Ising model on the edge-decorated honeycomb lattice, with J₁, J₃ and J₄

The infinite edge-decorated honeycomb lattice has sites (2,0), (0,2) of type A and (3,0), (1,1), (0,3) of type B, repeated with periods (2,2) and (−2,4), with metric R² = x² + xy + y². Each site has a spin σ = ±1, and H = Σ J σᵢσⱼ, counting each pair once, with couplings labelled by symmetry class.

class | R² | example | pairs per site
1 | 1 | (2,0) to (1,1), A–B | 6/5
3 | 4 | (2,0) to (0,2), A–A | 3/5
4 | 7 | (0,2) to (3,0), A–B | 12/5

Bound the ground-state energy per site, E₀, for (J₁, J₃, J₄) = (3, 1, −1), (−4, 1, 1), (2, 2, −1) and (−3, 3, 2).

With spatial averages C = ⟨σᵢσⱼ⟩, the energy per site is E = (6/5)J₁C₁ + (3/5)J₃C₃ + (12/5)J₄C₄. An inequality that holds in every state of a small cluster can be averaged over all the cluster's symmetry images. That makes it a linear constraint on these moments in any configuration, periodic or not. Below, a, b, c, … are the values on a cluster's sites, in order, and brackets give the classes of their pairs. Each step adds a constraint that the last optimum violates, and minimizes E again. The steps were picked from a wider search, with the final certificate known.

For (3, 1, −1), E = (18/5)C₁ + (3/5)C₃ − (12/5)C₄. Term by term, E ≥ −33/5 at the moments (C₁, C₃, C₄) = (−1, −1, 1).
On the straight row a (2,0), b (1,1), c (0,2) [ab, bc in class 1; ac in 3], ⟨(a+b+c)²⟩ = 3 + 4C₁ + 2C₃ ≥ 1, as the sum is odd, so L₁ = 1 + 2C₁ + C₃ ≥ 0. It was −2 at the last optimum; now linear programming gives E ≥ −27/5 at (−1, 1, 1).
On the triangle a (2,0), b (3,0), c (0,2) [ab in 1; ac in 3; bc in 4], (a+b−c)² ≥ 1 gives L₂ = 1 + C₁ − C₃ − C₄ ≥ 0. It was −2; now E ≥ −19/5 at (−1/3, −1/3, 1).
On a (0,2), b (2,−1), c (4,0), d (1,1) [da in 1; ab, bc, cd in 4], one of a = b, b = c, c = d, d ≠ a must fail. Their failure rates obey 3(1 − C₄)/2 + (1 + C₁)/2 ≥ 1, or L₃ = 2 + C₁ − 3C₄ ≥ 0. It was −4/3; now E ≥ −3 at (−1/2, 0, 1/2).
The certificate is E + 3 = (6/5)L₁ + (3/5)L₂ + (3/5)L₃, in which no term is negative. From above, a search of periodic cells suggests σ = +1 only at (0,−2), (2,−1), (3,0), (−2,1), (7,1), (0,2), (1,4), (1,7), with periods (4,4), (−4,8) (20-site cell). Per cell 18 of 24, 6 of 12 and 12 of 48 pairs are antiparallel, which matches the optimum, so E₀ = −3.
Relative to the ordering energy (a uniformly random configuration’s energy minus this one’s), 3, the gap went 120%, 80%, 27%, 0, and dropping one constraint reopens it to 67% (L₁), 27% (L₂) or 27% (L₃). For general couplings the multipliers are (9J₁ + 3J₃ + 6J₄)/20 on L₁, (9J₁ − 9J₃ + 6J₄)/20 on L₂ and (3J₃ − 3J₁ − 18J₄)/20 on L₃. Varying J₃ alone, the proof holds for −3 ≤ J₃ ≤ 7/3. Below −3 the structure is beaten by σ = +1 on type A and σ = −1 on type B, with moments (−1, 1, −1). Above 7/3 it is beaten by σ = −1 only where x − y ≡ 0, 4, 5 mod 9 (15-site cell), with moments (−1/3, −1/3, 5/9).

For (−4, 1, 1), E = −(24/5)C₁ + (3/5)C₃ + (12/5)C₄. With L₁ to L₃, E ≥ −39/5 at (1, −1, −1).
On the sites of L₁, (a−b+c)² ≥ 1 gives L₄ = 1 − 2C₁ + C₃ ≥ 0. It was −2; now E ≥ −33/5 at (1, 1, −1).
On the sites of L₂, (b+c−a)² ≥ 1 gives L₅ = 1 − C₁ − C₃ + C₄ ≥ 0. It was −2; now E ≥ −21/5 at (1/3, −1/3, −1).
On a (0,2), b (1,1), c (4,0), d (2,−1) [ab in 1; bc, cd, da in 4], one of a = b, b ≠ c, c ≠ d, d ≠ a must fail. Their failure rates obey (1 − C₁)/2 + 3(1 + C₄)/2 ≥ 1, or L₆ = 2 − C₁ + 3C₄ ≥ 0. It was −4/3; now E ≥ −18/5 at (1/2, 0, −1/2).
The certificate is E + 18/5 = (33/20)L₄ + (21/20)L₅ + (9/20)L₆. Take σ = +1 only at (0,−2), (1,−2), (1,1), (4,1), (−1,2), (0,2), (0,3), (3,3), with periods (4,4), (−4,8) (20-site cell). Per cell 6 of 24, 6 of 12 and 36 of 48 pairs are antiparallel, which matches the optimum, so E₀ = −18/5.
Relative to the ordering energy, 18/5, the gap went 117%, 83%, 17%, 0, and dropping one constraint reopens it to 72% (L₄), 39% (L₅) or 17% (L₆). The simpler choice of σ = −1 only where x − y ≡ 0, 1, 2, 7, 8 mod 9 (15-site cell) has moments (1/3, −1/3, −5/9), so the certificate's nonzero term is L₅ = 4/9, and it lies (21/20)·(4/9) = 7/15 above the lower bound.

For (2, 2, −1), E = (12/5)C₁ + (6/5)C₃ − (12/5)C₄. With L₁ to L₆, E ≥ −14/5 at (0, −1, 2/3).
On the sites of L₂, (a−b+c)² ≥ 1 gives L₇ = 1 − C₁ + C₃ − C₄ ≥ 0. It was −2/3; now E ≥ −66/25 at (−1/5, −3/5, 3/5).
On a (4,−4), b (0,−2), c (2,−2), d (6,−2), e (2,−1), f (3,0), g (4,0), k (1,1), l (−2,2), m (0,2), o (4,2), p (0,4), add these lines, whose means follow the arrows:
  ac + bc + dg + go + lm + mp → 6C₃
  −(ae + be + cf + ck + df + eg + em + fm + fo + gk + kl + kp) → −12C₄
  ab + do + lp − (ad + bl + op) → 0, in a further class 6, with R² = 12
Over 2¹² states the least sum is −10, so L₈ = 5 + 3C₃ − 6C₄ ≥ 0. It was −2/5; now E ≥ −13/5 at (−1/4, −1/2, 7/12).
The certificate is E + 13/5 = (9/10)L₁ + (3/5)L₃ + (1/10)L₈. Take σ = +1 only at (0,−4), (2,−2), (−1,−1), (−4,0), (3,0), (−2,1), (7,1), (0,2), (4,2), (1,4), (2,6), (4,7), with periods (−4,8), (10,4) (40-site cell). Per cell 30 of 48, 18 of 24 and 20 of 96 pairs are antiparallel, which matches the optimum, so E₀ = −13/5.
Relative to the ordering energy, 13/5, the gap went 7.7%, 1.5%, 0, and dropping one constraint reopens it to 69% (L₁), 15% (L₃) or 1.5% (L₈). As C₃ = −1/2 + (1/4)L₁ − (1/2)L₃ + (1/4)L₈, any configuration within ε of E₀ has −1/2 − (5/6)ε ≤ C₃ ≤ −1/2 + (5/2)ε.

For (−3, 3, 2), E = −(18/5)C₁ + (9/5)C₃ + (24/5)C₄. With L₁ to L₈, E ≥ −5 at (0, −1, −2/3).
On the sites of L₂, (a+b+c)² ≥ 1 gives L₉ = 1 + C₁ + C₃ + C₄ ≥ 0. It was −2/3; now E ≥ −117/25 at (1/5, −3/5, −3/5).
On the sites of L₈, add:
  ac + bc + dg + go + lm + mp → 6C₃
  ae + be + cf + ck + df + eg + em + fm + fo + gk + kl + kp → 12C₄
  ab + do + lp − (ad + bl + op) → 0, in class 6
Over 2¹² states the least sum is −10, so L₁₀ = 5 + 3C₃ + 6C₄ ≥ 0. It was −2/5; now E ≥ −23/5 at (1/4, −1/2, −7/12).
The certificate is E + 23/5 = (6/5)L₄ + (6/5)L₆ + (1/5)L₁₀. Take σ = +1 only at (0,−4), (0,−3), (0,−2), (−1,−1), (−2,0), (2,0), (1,1), (0,2), (4,2), (5,2), (6,2), (0,3), (0,4), (2,6), (3,6), (4,6), with periods (−4,8), (10,4) (40-site cell). Per cell 18 of 48, 18 of 24 and 76 of 96 pairs are antiparallel, which matches the optimum, so E₀ = −23/5.
Relative to the ordering energy, 23/5, the gap went 8.7%, 1.7%, 0, and dropping one constraint reopens it to 29% (L₄), 17% (L₆) or 1.7% (L₁₀). The simpler choice of σ = −1 only where x − y ≡ 0, 1, 2, 7, 8 mod 9 (15-site cell) has moments (1/3, −1/3, −5/9), so the certificate's nonzero term is L₁₀ = 2/3, and it lies (1/5)·(2/3) = 2/15 above the lower bound.

The searches whose results were kept took 0.7 s.